Order of two Bloch levels at R in a tetragonal lattice with space group P4/nnc

A particle in the infinite continuum has H = −∇² + V, with

V = −6 C₁ + 5 C₂
C₁ = cos 2x sin y sin z + sin x cos 2y sin z
C₂ = cos 3x cos y cos z − cos x cos 3y cos z

The coordinates are the phases bᵢ·r of the cell's reciprocal basis, so ∇² = ∂x² + ∂y² + 1.5∂z², with energies in units of ħ²b₁²/2m. Reciprocal vectors G = (h, j, l) have integer entries, and |G|² = h² + j² + 1.5l².

At Bloch vector k = (1/2, 0, 1/2), sector A is even under (x, y, z) → (x + π, −y, z + π), and odd under (−x, −y, −z). Sector B is odd under (x + π, −y, z + π) and (−x, −y, −z). Bound their lowest levels, E_A and E_B, and Δ = E_B − E_A.

Bounds are rounded outwards (lower ones down, upper ones up), and each term in a sum's upper bound is rounded up. Percentages, and bounds on Δ for this V, come from the printed numbers.

Term by term V ≥ −(6×2 + 5×2) = −22, and subdividing the cell proves V ≥ v = −12.1.

Sector A has symmetrized waves of kinetic energy 0.625, 1.625, 1.625, …, of which 17 are needed.

function | kinetic energy t | mean square
f₁ = sin(x/2 − z/2) | 0.625 | 1/2
f₂ = cos(3x/2 − z/2) sin y | 3.625 | 1/4
f₃ = sin(x/2 − z/2) cos 2y | 4.625 | 1/4
f₄ = sin(3x/2 + z/2) cos 2y | 6.625 | 1/4
f₅ = cos(3x/2 + 3z/2) sin y | 6.625 | 1/4
f₆ = cos(5x/2 + z/2) sin y | 7.625 | 1/4
f₇ = sin(5x/2 − z/2) cos y | 7.625 | 1/4
f₈ = sin(x/2 + 3z/2) cos 2y | 7.625 | 1/4
f₉ = sin(3x/2 − 3z/2) cos 2y | 9.625 | 1/4
f₁₀ = sin(x/2 − z/2) cos 3y | 9.625 | 1/4
f₁₁ = sin(5x/2 + 3z/2) cos y | 10.625 | 1/4
f₁₂ = cos(5x/2 − 3z/2) sin y | 10.625 | 1/4
f₁₃ = sin(3x/2 + z/2) cos 3y | 11.625 | 1/4
f₁₄ = sin(x/2 + 3z/2) cos 3y | 12.625 | 1/4
f₁₅ = sin(7x/2 + z/2) cos y | 13.625 | 1/4
f₁₆ = sin(3x/2 − 3z/2) cos 3y | 14.625 | 1/4
f₁₇ = sin(7x/2 − 3z/2) cos y | 16.625 | 1/4

C₁f₁ = −(1/4) f₂ − (1/4) f₃ − (1/4) f₄ + (1/4) f₅ − (1/4) f₆ + (1/4) f₈ + (1/4) f₉ + (1/4) f₁₂
C₂f₁ = −(1/4) f₇ + (1/4) f₁₀ − (1/4) f₁₁ − (1/4) f₁₃ + (1/4) f₁₄ + (1/4) f₁₅ − (1/4) f₁₆ + (1/4) f₁₇
Vf₁ = 1.5 f₂ + 1.5 f₃ + 1.5 f₄ − 1.5 f₅ + 1.5 f₆ − 1.25 f₇ − 1.5 f₈ − 1.5 f₉ + 1.25 f₁₀ − 1.25 f₁₁ − 1.5 f₁₂ − 1.25 f₁₃ + 1.25 f₁₄ + 1.25 f₁₅ − 1.25 f₁₆ + 1.25 f₁₇

So f₁ has energy θ = 0.625, and squared couplings (after normalization) w₂ = 1.5²/2 = 1.125, w₃ = 1.5²/2 = 1.125, w₄ = 1.5²/2 = 1.125, w₅ = 1.5²/2 = 1.125, w₆ = 1.5²/2 = 1.125, w₇ = 1.25²/2 = 0.78125, w₈ = 1.5²/2 = 1.125, w₉ = 1.5²/2 = 1.125, w₁₀ = 1.25²/2 = 0.78125, w₁₁ = 1.25²/2 = 0.78125, w₁₂ = 1.5²/2 = 1.125, w₁₃ = 1.25²/2 = 0.78125, w₁₄ = 1.25²/2 = 0.78125, w₁₅ = 1.25²/2 = 0.78125, w₁₆ = 1.25²/2 = 0.78125 and w₁₇ = 1.25²/2 = 0.78125. W = V − v is nonnegative with mean 12.1 in f₁, so Cauchy–Schwarz gives W ≥ |Wf₁⟩⟨Wf₁|/⟨f₁, Wf₁⟩ (Aronszajn). This rank-one term lifts the lowest level of −∇² + v from −11.475 to at least E, for any E between that and the next level, −10.475, at which Σ w/(t + v − E) ≤ 12.1²/(E + 11.475) − 12.1. At E = −10.48 the left side is 1.125/2.005 + 1.125/3.005 + 2.25/5.005 + 3.03125/6.005 + 1.90625/8.005 + 1.90625/9.005 + 0.78125/10.005 + 0.78125/11.005 + 0.78125/12.005 + 0.78125/13.005 + 0.78125/15.005 ≤ 0.562 + 0.375 + 0.450 + 0.505 + 0.239 + 0.212 + 0.079 + 0.071 + 0.066 + 0.061 + 0.053 = 2.673 and the right is at least 135.045, so E_A ≥ −10.48. V averages 0 in f₂, so f₁ + u f₂ has energy (0.625 + 1.5 u + 1.8125 u²)/(1 + 0.5 u²), and u = −0.45 gives E_A ≤ 0.29.

Sector B starts at t = 0.625, 1.625, 1.625, …, of which 17 are needed.

function | t | mean square
g₁ = sin(x/2 + z/2) | 0.625 | 1/2
g₂ = cos(3x/2 + z/2) sin y | 3.625 | 1/4
g₃ = sin(x/2 + z/2) cos 2y | 4.625 | 1/4
g₄ = sin(3x/2 − z/2) cos 2y | 6.625 | 1/4
g₅ = cos(3x/2 − 3z/2) sin y | 6.625 | 1/4
g₆ = sin(5x/2 + z/2) cos y | 7.625 | 1/4
g₇ = cos(5x/2 − z/2) sin y | 7.625 | 1/4
g₈ = sin(x/2 − 3z/2) cos 2y | 7.625 | 1/4
g₉ = sin(3x/2 + 3z/2) cos 2y | 9.625 | 1/4
g₁₀ = sin(x/2 + z/2) cos 3y | 9.625 | 1/4
g₁₁ = cos(5x/2 + 3z/2) sin y | 10.625 | 1/4
g₁₂ = sin(5x/2 − 3z/2) cos y | 10.625 | 1/4
g₁₃ = sin(3x/2 − z/2) cos 3y | 11.625 | 1/4
g₁₄ = sin(x/2 − 3z/2) cos 3y | 12.625 | 1/4
g₁₅ = sin(7x/2 − z/2) cos y | 13.625 | 1/4
g₁₆ = sin(3x/2 + 3z/2) cos 3y | 14.625 | 1/4
g₁₇ = sin(7x/2 + 3z/2) cos y | 16.625 | 1/4

C₁g₁ = (1/4) g₂ + (1/4) g₃ + (1/4) g₄ − (1/4) g₅ + (1/4) g₇ − (1/4) g₈ − (1/4) g₉ − (1/4) g₁₁
C₂g₁ = −(1/4) g₆ + (1/4) g₁₀ − (1/4) g₁₂ − (1/4) g₁₃ + (1/4) g₁₄ + (1/4) g₁₅ − (1/4) g₁₆ + (1/4) g₁₇
Vg₁ = −1.5 g₂ − 1.5 g₃ − 1.5 g₄ + 1.5 g₅ − 1.25 g₆ − 1.5 g₇ + 1.5 g₈ + 1.5 g₉ + 1.25 g₁₀ + 1.5 g₁₁ − 1.25 g₁₂ − 1.25 g₁₃ + 1.25 g₁₄ + 1.25 g₁₅ − 1.25 g₁₆ + 1.25 g₁₇

Here θ = 0.625, and w₂ = 1.5²/2 = 1.125, w₃ = 1.5²/2 = 1.125, w₄ = 1.5²/2 = 1.125, w₅ = 1.5²/2 = 1.125, w₆ = 1.25²/2 = 0.78125, w₇ = 1.5²/2 = 1.125, w₈ = 1.5²/2 = 1.125, w₉ = 1.5²/2 = 1.125, w₁₀ = 1.25²/2 = 0.78125, w₁₁ = 1.5²/2 = 1.125, w₁₂ = 1.25²/2 = 0.78125, w₁₃ = 1.25²/2 = 0.78125, w₁₄ = 1.25²/2 = 0.78125, w₁₅ = 1.25²/2 = 0.78125, w₁₆ = 1.25²/2 = 0.78125 and w₁₇ = 1.25²/2 = 0.78125. Now W has mean 12.1, and E = −10.48 lies between −11.475 and −10.475. The sum is 1.125/2.005 + 1.125/3.005 + 2.25/5.005 + 3.03125/6.005 + 1.90625/8.005 + 1.90625/9.005 + 0.78125/10.005 + 0.78125/11.005 + 0.78125/12.005 + 0.78125/13.005 + 0.78125/15.005 ≤ 0.562 + 0.375 + 0.450 + 0.505 + 0.239 + 0.212 + 0.079 + 0.071 + 0.066 + 0.061 + 0.053 = 2.673, against 12.1²/0.995 − 12.1 ≥ 135.045, so E_B ≥ −10.48. V averages 0 in g₂, so g₁ + u g₂ has energy (0.625 − 1.5 u + 1.8125 u²)/(1 + 0.5 u²), and u = 0.45 gives E_B ≤ 0.29.

So far −10.77 ≤ Δ ≤ 10.77, which leaves the order open. Now let P project on a sector's n functions of least kinetic energy, listed above or not. Ritz's upper bound ignores the rest. Schur's lower bound keeps the couplings to them, but lowers V to −12.1 among them. Aronszajn's lowers W = V + 12.1 ≥ 0 to WP(PWP)⁻¹PW, and also bounds the second level, which Temple's inequality needs.

sector | n | Ritz (upper) | Schur | Aronszajn | Temple | (upper − best lower)/splitting | time
A | 1 | 0.63 | −10.48 | −10.48 | no bound | 779% | 5 ms
A | 3 | 0.63 | −9.63 | −9.49 | no bound | 709% | 5 ms
A | 7 | 0.02 | −8.28 | −7.61 | no bound | 535% | 7 ms
A | 17 | −1.25 | −5.92 | −5.20 | no bound | 277% | 10 ms
A | 41 | −2.24 | −3.27 | −3.04 | −11.34 | 56% | 20 ms
A | 91 | −2.607 | −2.709 | −2.698 | −3.646 | 6.4% | 58 ms
A | 183 | −2.6669 | −2.6732 | −2.6728 | −2.7804 | 0.41% | 0.2 s
B | 1 | 0.63 | −10.48 | −10.48 | no bound | 779% | 5 ms
B | 3 | 0.63 | −9.61 | −9.49 | no bound | 709% | 5 ms
B | 7 | 0.22 | −8.12 | −7.57 | no bound | 546% | 7 ms
B | 17 | −0.34 | −5.50 | −4.93 | no bound | 322% | 10 ms
B | 41 | −0.95 | −1.92 | −1.75 | no bound | 56% | 20 ms
B | 91 | −1.206 | −1.272 | −1.268 | −4.492 | 4.3% | 55 ms
B | 183 | −1.2384 | −1.2487 | −1.2483 | −1.9598 | 0.69% | 0.2 s

Hence 1.4186 ≤ Δ ≤ 1.4344, and A is lower. The table's percentages take the splitting as 1.4265. Among all the levels at this k (uncertified), E_A is shared by bands 1 and 2 and E_B is shared by bands 3 and 4.

First-order perturbation theory gives Δ = 0, missing the splitting. Second order gives 0.625 − 1.125/3 − 1.125/4 − 2.25/6 − 3.03125/7 − 1.90625/9 − 1.90625/10 − 0.78125/11 − 0.78125/12 − 0.78125/13 − 0.78125/14 − 0.78125/16 ≈ −1.543 for A, which is provably too high, by about 79% of |Δ|. For B it gives 0.625 − 1.125/3 − 1.125/4 − 2.25/6 − 3.03125/7 − 1.90625/9 − 1.90625/10 − 0.78125/11 − 0.78125/12 − 0.78125/13 − 0.78125/14 − 0.78125/16 ≈ −1.543, which is provably too low, by about 21% of |Δ|.

By Hellmann–Feynman, ⟨C⟩ is a level's slope in that term's amplitude. Every term has mean 0 in f₁ and g₁. The means in the converged states are uncertified, and the last column is proved.

term | mean in state A | in state B | Δ without the term
C₁ | 1.06 | 0.38 | [−0.008, 0.008]
C₂ | −0.01 | −0.23 | [1.93, 1.95]